Choosing moments to bound the energy of a seven-site cluster with nine bonds in the Hubbard model

The seven sites have one orbital each, and the nine bonds are 1–2–3–4–5–6, 1–3, 1–4, 2–5 and 4–7. The Hamiltonian is H = −t Σ hᵢⱼ + U Σ nᵢ↑nᵢ↓, where hᵢⱼ = Σσ (c†ᵢσ cⱼσ + h.c.) hops along a bond. Here t = 1 and U = 12, so energies are in units of t.

E₀ is the lowest energy of this finite lattice model with four electrons. Which of 10 families of constraints raise a lower bound on it most?

Bounds are rounded outwards (lower ones down, upper ones up), and in the table of candidates, shares between 1.5% and 2% are rounded down. Unless stated otherwise, gaps and percentages come from the printed numbers.

The one-electron levels are −2.969, −1, −0.721, 0.487, 0.797, 1 and 2.406, so four free electrons close a shell below a gap of 0.279, at a total of −7.94. With the interaction, the best determinant found, which breaks spin symmetry with |n↑ − n↓| up to 0.79, gives E₀ ≤ −4.6117, and a Lanczos vector of spin 0 over 441 determinants gives E₀ ≤ −5.8827. Their difference, 1.2710, serves as the correlation energy.

A ground state makes the matrix ⟨A†B⟩ positive semidefinite for A, B in any list of operators, and has ⟨A†(Σnᵢ − 4)⟩ = 0, so the least ⟨H⟩ under these conditions is a lower bound. The first list has 1, cᵢσ, nᵢ, nᵢ↑nᵢ↓, cᵢ↑cᵢ↓, the spins Sᵢ and their adjoints. Averaging over spin rotations and the symmetry (1↔3) leaves 123 unknown moments, and the bound is −7.9369. No state has the optimal moments found. They make site 5 empty, single and double with probabilities p₀ = 0.000, p₁ = 1.000 and p₂ = 0.000, for which Cauchy–Schwarz limits √(⟨h₂₅⟩² + ⟨h₄₅⟩² + ⟨h₅₆⟩²) to √(8p₁)(√p₀ + √p₂) = 0.00, yet they have √(0.571² + 0.679² + 1.762²) = 1.97.

At site 1 the equations of motion are
  [c₁↑, H] = −c₂↑ − c₃↑ − c₄↑ + 12n₁↓c₁↑,
  [n₁↓c₁↑, H] = 12n₁↓c₁↑ − (n₁↓c₂↑ − S⁻₁c₂↓ + c†₂↓c₁↑c₁↓) − (n₁↓c₃↑ − S⁻₁c₃↓ + c†₃↓c₁↑c₁↓) − (n₁↓c₄↑ − S⁻₁c₄↓ + c†₄↓c₁↑c₁↓).
They suggest some of these 10 candidates, each taken together with adjoints, spin-rotated images and i ↔ j:
- Hubbard operators: nᵢ↓cᵢ↑ on the 7 sites
- bond hops: c†ᵢσ cⱼσ′ on the 9 bonds
- spin-dressed electrons: Sᶻᵢcⱼ↑ + S⁻ᵢcⱼ↓ on the 9 bonds
- charge-dressed electrons: nᵢcⱼ↑ on the 9 bonds
- pair-dressed holes: c†ⱼ↓cᵢ↑cᵢ↓ on the 9 bonds
- spin-3/2 operators: S⁺ᵢcⱼ↓ on the 9 bonds
- spin twists: Sᵢ×Sⱼ on the 9 bonds
- distant charge dressings: nᵢcₖ↑ on the 8 pairs i, k two bonds apart
- distant pairs: cᵢσ cₖσ′ on the 8 pairs i, k two bonds apart
- two-site density matrices: ρ ⪰ 0 on the 9 bonds

Each round tries every candidate left. The table gives the share of the remaining gap that it closes, and the best is kept. A row ends when its family is kept. We stop after six rounds. Figures for sets whose bounds aren't printed use unrounded values.

candidate | round 1 | round 2 | round 3 | round 4 | round 5 | round 6
Hubbard operators | 51%
bond hops | 46% | 38% | 7% | 1.5% | 1% | 3%
spin-dressed electrons | 0% | 76%
charge-dressed electrons | 8% | 64% | 41%
pair-dressed holes | 43% | 24% | 21% | 20%
spin-3/2 operators | 0% | 0% | 21% | 1.7% | 1.9% | 1%
spin twists | 0% | 0% | <0.1% | 0% | 0% | 0%
distant charge dressings | 0.1% | 10% | 9% | 18% | 25%
distant pairs | 0.1% | 1% | 0.3% | 0.2% | 1% | 1%
two-site density matrices | 29% | 40% | 17% | 1% | 0.2% | <0.1%

round | added | moments | largest block | seconds for the kept set | E₀ ≥ | gap/correlation energy
1 | Hubbard operators | 170 | 12 | 0.04 | −6.8988 | 80%
2 | spin-dressed electrons | 354 | 25 | 0.1 | −6.1262 | 19%
3 | charge-dressed electrons | 613 | 38 | 0.3 | −6.0253 | 11%
4 | pair-dressed holes | 949 | 51 | 0.8 | −5.9967 | 9.0%
5 | distant charge dressings | 1291 | 61 | 2.0 | −5.9681 | 6.7%
6 | bond hops | 1349 | 61 | 2.5 | −5.9657 | 6.5%

The spin-dressed electrons work together with the Hubbard operators: they raise the bound by under 0.001 in round 1, but by 0.7726 in round 2. Once the spin-dressed electrons are in, the gain from charge-dressed electrons falls from 0.646 to 0.1009. Leaving one family out of the final set multiplies its gap by 2.1 (Hubbard operators), 2.1 (spin-dressed electrons), 1.90 (charge-dressed electrons), 1.39 (pair-dressed holes), 1.36 (distant charge dressings) and 1.03 (bond hops).

Here are some uncertified moments of the optima found, beside the symmetry-averaged trial state's. Spin correlations are left out where the energy needn't fix them yet.

moment | round 1 | round 2 | round 6 | trial state
⟨n₁⟩ | 0.498 | 0.523 | 0.531 | 0.538
⟨n₂⟩ | 0.519 | 0.553 | 0.552 | 0.537
⟨n₄⟩ | 0.606 | 0.547 | 0.535 | 0.513
⟨n₅⟩ | 0.666 | 0.545 | 0.525 | 0.506
⟨n₆⟩ | 0.596 | 0.598 | 0.597 | 0.601
⟨n₁↑n₁↓⟩ | 0.004 | 0.008 | 0.010 | 0.010
⟨n₂↑n₂↓⟩ | 0.004 | 0.007 | 0.008 | 0.009
⟨n₄↑n₄↓⟩ | 0.006 | 0.009 | 0.010 | 0.010
⟨n₅↑n₅↓⟩ | 0.003 | 0.005 | 0.005 | 0.005
⟨n₆↑n₆↓⟩ | 0.0004 | 0.001 | 0.001 | 0.0004
⟨h₁₂⟩ | 0.820 | 0.802 | 0.796 | 0.827
⟨h₁₃⟩ | 0.995 | 0.904 | 0.885 | 0.883
⟨h₁₄⟩ | 0.632 | 0.661 | 0.670 | 0.661
⟨h₂₅⟩ | 0.589 | 0.588 | 0.556 | 0.496
⟨h₄₅⟩ | 0.503 | 0.482 | 0.475 | 0.464
⟨S₁·S₂⟩ | – | −0.110 | −0.125 | −0.132
⟨S₁·S₃⟩ | – | −0.127 | −0.139 | −0.154
⟨S₁·S₄⟩ | – | −0.084 | −0.085 | −0.074
⟨S₂·S₅⟩ | – | −0.086 | −0.080 | −0.060

The mean occupations per one-electron orbital, each rounded on its own, are:

level | round 1 | round 2 | round 6 | trial state
−2.969 | 1.759 | 1.763 | 1.747 | 1.745
−1.000 | 1.228 | 0.983 | 0.969 | 0.957
−0.721 | 1.003 | 0.933 | 0.932 | 0.923
0.487 | 0.005 | 0.124 | 0.111 | 0.111
0.797 | 0.005 | 0.091 | 0.102 | 0.109
1.000 | 0.000 | 0.071 | 0.088 | 0.096
2.406 | 0.0004 | 0.036 | 0.051 | 0.059

With the multipliers checked in interval arithmetic, the families kept give −5.9657 ≤ E₀ ≤ −5.8827. For other values of U, here is the bracket with the first list and Hubbard operators, and the share of it that one more family closes.

U | −8 | −2 | 1 | 2 | 4 | 8 | 16
E₀ ≤ | −18.466 | −9.725 | −7.307 | −7.000 | −6.586 | −6.123 | −5.738
E₀ ≥ | −18.981 | −9.979 | −7.564 | −7.429 | −7.242 | −7.018 | −6.828
bond hops | <0.1% | 7% | 31% | 33% | 36% | 37% | 37%
spin-dressed electrons | 14% | 49% | 76% | 76% | 76% | 76% | 76%
charge-dressed electrons | 32% | 54% | 59% | 60% | 61% | 63% | 64%
pair-dressed holes | 13% | 17% | 36% | 37% | 36% | 29% | 19%
spin-3/2 operators | 0% | 0% | 0% | 0% | 0% | 0% | 0%
spin twists | 0% | 0% | 0% | 0% | 0% | 0% | 0%
distant charge dressings | 15% | 24% | 23% | 22% | 20% | 14% | 8%
distant pairs | 0% | 0% | 0.4% | 1% | 1% | 1% | 1%
two-site density matrices | 9% | 15% | 34% | 34% | 36% | 39% | 40%